Spectral gap of a quantum graph with twelve vertices and 20 wires

The wires are AB, CD, EH, FI, FK, GI of length 1; AJ, CH, DH, FG of length 2; AL, DI, EF, HK of length 3; BC, BE, CK, EG, GJ, JK of length 4. The Hamiltonian is −d²/dx², with ψ continuous and outgoing slopes that add up to zero at each vertex, so λ₁ = 0. Bound the gap λ₂. Then enclose the next levels.

Bounds are rounded outwards (lower ones down, upper ones up). Percentages and ratios come from the printed bounds.

Cutting AL disconnects the graph, so rearrangement compares it only with an interval of the same length 50 (Nicaise): λ₂ ≥ π²/2500 ≥ 0.00394.

From above, take ψ linear on each wire, with A = 7, B = 5, C = −2, D = −3, E = −2, F = −3, G = −2, H = −3, I = −3, J = 4, K = −2, L = 12.

wire | ℓ | ∫ψ′² | ∫ψ | ∫ψ²
AB | 1 | 4 | 6 | 109/3
AJ | 2 | 9/2 | 11 | 62
AL | 3 | 25/3 | 57/2 | 277
BC | 4 | 49/4 | 6 | 76/3
BE | 4 | 49/4 | 6 | 76/3
CD | 1 | 1 | −5/2 | 19/3
CH | 2 | 1/2 | −5 | 38/3
CK | 4 | 0 | −8 | 16
DH | 2 | 0 | −6 | 18
DI | 3 | 0 | −9 | 27
EF | 3 | 1/3 | −15/2 | 19
EG | 4 | 0 | −8 | 16
EH | 1 | 1 | −5/2 | 19/3
FG | 2 | 1/2 | −5 | 38/3
FI | 1 | 0 | −3 | 9
FK | 1 | 1 | −5/2 | 19/3
GI | 1 | 1 | −5/2 | 19/3
GJ | 4 | 9 | 4 | 16
HK | 3 | 1/3 | −15/2 | 19
JK | 4 | 9 | 4 | 16
all | 50 | 65 | −7/2 | 1898/3

With its mean removed, λ₂ ≤ 65/(1898/3 − (−7/2)²/50) = 39000/379453 ≤ 0.1028.

On all such functions, ∫ψ′² − 0.099∫ψ² has the diagonal (1.635, 1.203, 1.637, 1.635, 1.437, 2.602, 1.637, 2.069, 2.168, 0.67, 1.437, 0.2343) and the off-diagonals −1.0165 for ℓ = 1, −0.533 for ℓ = 2, −0.3828 for ℓ = 3 and −0.316 for ℓ = 4. Of its pivots 1.64, 0.571, 1.46, 0.929, 1.23, 2.48, 1.39, −0.350, 2.97, 0.588, 2.21, 0.0086, one is negative, so these functions' gap exceeds 0.099. The rest of a general ψ vanishes at the vertices, adds its energy without a cross term, and costs at least π²/16. By Cauchy–Schwarz, 1/λ₂ ≤ 1/0.099 + 16/π², so λ₂ ≥ 0.08530. Dividing the wires into equal elements, the same two arguments give:

length | nodes | lower | upper | width/upper | time
1 | 42 | 0.09473 | 0.09566 | 0.97% | 2 ms
1/2 | 92 | 0.09485 | 0.09509 | 0.25% | 5 ms
1/4 | 192 | 0.094888 | 0.094946 | 0.061% | 20 ms
1/8 | 392 | 0.094895 | 0.094911 | 0.017% | 0.1 s

On a wire of length ℓ, a solution of energy k² is fixed by its end values, which allows an exact count. The number of levels below k² is Σ⌊kℓ/π⌋ plus the number of negative Gaussian pivots of the vertex matrix with diagonal Σ cot kℓ and off-diagonals −1/sin kℓ.

Here every kℓ is below π, so only the pivots count.

k | pivots, A to L | count
0.30805 | 5.31, 1.80, 4.63, 2.96, 3.83, 8.04, 4.43, −1.69, 7.75, 1.81, 6.80, 5.8×10⁻⁵ | 1
0.30806 | 5.31, 1.80, 4.63, 2.96, 3.83, 8.04, 4.43, −1.69, 7.75, 1.81, 6.80, −4.0×10⁻⁵ | 2

The count alone gives 0.0948948 ≤ λ₂ ≤ 0.0949010, and its lower bound is 24 times the first one. The elements' best lower bound is sharper, so in all 0.094895 ≤ λ₂ ≤ 0.0949010.

The same count encloses the next levels, here beside Friedlander's lower bound (nπ/100)² and the levels ((n − 1)π/50)² of an interval, which are no bound in general.

n | Friedlander | interval | lower | upper
3 | 0.00888 | 0.0158 | 0.1606 | 0.1607
4 | 0.0157 | 0.0355 | 0.2279 | 0.2280
5 | 0.0246 | 0.0632 | 0.2859 | 0.2860
6 | 0.0355 | 0.0987 | 0.3353 | 0.3354
7 | 0.0483 | 0.142 | 0.4391 | 0.4392
8 | 0.0631 | 0.193 | 0.5181 | 0.5183
9 | 0.0799 | 0.253 | 0.6168 | 0.6169
10 | 0.0986 | 0.320 | 0.6631 | 0.6632
11 | 0.119 | 0.395 | 0.7284 | 0.7285
12 | 0.142 | 0.478 | 0.8385 | 0.8386